Onsager's lower bound for Mc²⁶⁺

The moscovium ion Mc²⁶⁺ has 89 electrons and a fixed nucleus, with H = Σᵢ(−½∇ᵢ² − 115/rᵢ) + W (continuum, nonrelativistic, atomic units), where W sums 1/rᵢⱼ over 3916 pairs. Bound its lowest energy E by replacing W with a one-electron potential.

Bounds are rounded outwards (lower ones down, upper ones up). Gaps and percentages come from the printed numbers.

The Hartree–Fock determinant [Xe] 4f¹⁴ 5d¹⁰ 5f¹¹ ⁴I° gives E ≤ −43334. Its repulsion, 13934, is a spherical Hartree energy of 14531 less X = 597 for exchange and self-interaction. Dropping W leaves hydrogenic shells with 2, 8, 18, 32 and 29 electrons, so E ≥ −115²(2/2 + 8/8 + 18/18 + 32/32 + 29/50) ≥ −60571.

Smear each electron into a unit cloud ∝ exp(−|x − xᵢ|²/s²). By Newton's theorem two clouds repel by at most 1/rᵢⱼ, and the 89 clouds minus any screening charge σ have positive Coulomb energy, a square that we drop. If σ is a sum of Gaussians with charges q and radii a,

W ≥ Σᵢu(rᵢ) − D,  u(r) = Σq erf(r/√(a² + s²))/r − 1/(√(2π)s),  D = ΣΣqq′/√(π(a² + a′²)).

The electrons are now independent, so E is at least the sum of the 89 lowest levels of −½∇² − 115/r + u, less D. One Gaussian, with q = 73.6, a = 0.17 and s = 0.043, makes u = 73.6 erf(r/√0.030749)/r − 1/(0.043√(2π)) and D = 73.6²/(0.17√(2π)) ≤ 12712.09. Sturm counts bound the levels from below, per electron: 1s² −6149.34, 2s² −1204.47, 2p⁶ −1200.09, 3s² −340.32, 3p⁶ −332.52, 3d¹⁰ −315.90, 4s² −123.18, 4p⁶ −116.71, 4d¹⁰ −102.69, 4f¹⁴ −78.04, 5s² −68.98, 5p⁶ −66.08, 5d¹⁰ −60.19, 5f¹¹ −51.24, so E ≥ −32508.98 − 12712.09 ≥ −45222.

Mean radii run from 0.013 to 0.58, so let each electron take, at each r, the allowed s that makes u largest. Each row refits the parameters (the first four rows start from the later ones), and its gap is measured from −43334.

Gaussians in σ | total charge | allowed widths | E ≥ | gap | gap/X | seconds
1 | 73.6 | 0.043 | −45222 | 1888 | 3.16 | 0.8
5 | 89.13 | 0.034 | −44511 | 1177 | 1.97 | 0.6
4 | 89 | 0.021, 0.069 | −44117 | 783 | 1.31 | 0.8
5 | 88.8 | 0.016, 0.038, 0.097 | −44015 | 681 | 1.14 | 0.7
1 | 72.1 | all | −44896 | 1562 | 2.62 | 0.4
2 | 83.8 | all | −44035 | 701 | 1.17 | 0.6
3 | 88.1 | all | −43928 | 594 | 0.995 | 2
4 | 88.9 | all | −43914 | 580 | 0.972 | 2
5 | 88.9 | all | −43912 | 578 | 0.968 | 2

Of the first row's gap, more Gaussians alone remove 38%, free widths alone 17%, and both 69%.

With the single width 0.034, (q, a) = (0.73, 0.034), (4, 0.041), (12.5, 0.072), (32.2, 0.17), (39.7, 0.45) gives D ≤ 13870.73 and, per electron, the lower bounds 1s² −6041.68, 2s² −1135.22, 2p⁶ −1120.85, 3s² −327.73, 3p⁶ −315.74, 3d¹⁰ −288.80, 4s² −115.68, 4p⁶ −109.16, 4d¹⁰ −95.55, 4f¹⁴ −75.35, 5s² −52.31, 5p⁶ −49.31, 5d¹⁰ −43.43, 5f¹¹ −35.55, so E ≥ −30639.35 − 13870.73 ≥ −44511.

The last row's (q, a) = (1.5, 0.012), (4.9, 0.032), (13.3, 0.077), (31.2, 0.18), (38, 0.45) gives D ≤ 14387.66 (the unrounded sum of self-energies near 74.8, 299, 916, 2157, 1280 and cross terms near 243, 289, 293, 143, 882, 944, 466, 2392, 1249, 2760). At a few radii, with one term for each Gaussian and the smeared electron's self-energy last, adding the terms as rounded:

r | best s | u(r) | screened charge 115 − ru
0.01 | 0.0094 | 97 + 161 + 192 + 195 + 95 − 42 = 698 | 108.0
0.02 | 0.012 | 68 + 145 + 188 + 194 + 95 − 33 = 657 | 101.9
0.05 | 0.021 | 29.9 + 91.7 + 166.1 + 189.4 + 94.8 − 19.0 = 552.9 | 87.4
0.1 | 0.033 | 15.0 + 48.9 + 120.8 + 174.8 + 93.5 − 12.1 = 440.9 | 70.9
0.2 | 0.056 | 7.5 + 24.5 + 66.3 + 135.2 + 88.8 − 7.1 = 315.2 | 52.0
0.5 | 0.14 | 3.00 + 9.80 + 26.60 + 62.28 + 65.85 − 2.85 = 164.68 | 32.7
1 | 0.33 | 1.50 + 4.90 + 13.30 + 31.19 + 37.57 − 1.21 = 87.25 | 27.8

Its lowest levels, beside those of the bare nucleus:

subshell | electrons | −115²/2n² | level ≥ | running sum
1s | 2 | −6613 | −5927.86 | −11855.72
2s | 2 | −1653 | −1102.25 | −14060.22
2p | 6 | −1653 | −1076.95 | −20521.92
3s | 2 | −735 | −319.50 | −21160.92
3p | 6 | −735 | −306.04 | −22997.16
3d | 10 | −735 | −280.28 | −25799.96
4s | 2 | −413 | −109.26 | −26018.48
4p | 6 | −413 | −102.46 | −26633.24
4d | 10 | −413 | −89.48 | −27528.04
4f | 14 | −413 | −71.11 | −28523.58
5s | 2 | −265 | −44.56 | −28612.70
5p | 6 | −265 | −41.43 | −28861.28
5d | 10 | −265 | −35.61 | −29217.38
5f | 11 | −265 | −27.89 | −29524.17

So E ≥ −29524.17 − 14387.66 ≥ −43912, and the gap of 578 is 1.3% of the upper bound's size and 4.1% of the repulsion. Deleting each Gaussian in turn, without refitting, costs 69, 360, 1239, 2787 and 1412.

Evaluating each step in the determinant splits the gap (uncertified):

source | first row | last row
smearing | 763 | 251
square: clouds about their spherical mean | 448 | 322
square: that mean minus σ | 593 | 2
the rest: orbital relaxation, mesh and rounding | 84 | 3

The hole energy, u minus the potential of σ, stands in for exchange. Per electron:

orbital | ⟨r⟩ | s there | exchange | hole energy | ratio
1s | 0.013 | 0.010 | −40.8 | −62.4 | 1.5
2s | 0.054 | 0.022 | −17.4 | −30.1 | 1.7
2p | 0.046 | 0.020 | −17.4 | −33.4 | 1.9
3s | 0.13 | 0.040 | −9.28 | −16.7 | 1.8
3p | 0.13 | 0.040 | −9.16 | −17.6 | 1.9
3d | 0.11 | 0.035 | −9.06 | −18.7 | 2.1
4s | 0.27 | 0.073 | −5.12 | −9.42 | 1.8
4p | 0.27 | 0.073 | −4.97 | −9.64 | 1.9
4d | 0.26 | 0.070 | −4.74 | −9.83 | 2.1
4f | 0.24 | 0.065 | −4.40 | −10.0 | 2.3
5s | 0.52 | 0.14 | −2.69 | −5.04 | 1.9
5p | 0.53 | 0.15 | −2.55 | −5.00 | 2.0
5d | 0.55 | 0.15 | −2.25 | −4.82 | 2.1
5f | 0.58 | 0.16 | −1.86 | −4.45 | 2.4

Summed over the determinant's electrons, hole energies overshoot exchange by 43, 121, 162, 166 and 74 in shells n = 1, 2, 3, 4 and 5. The gap is 22 times the 5f orbital's binding energy, 26.6, far too coarse for ionization energies.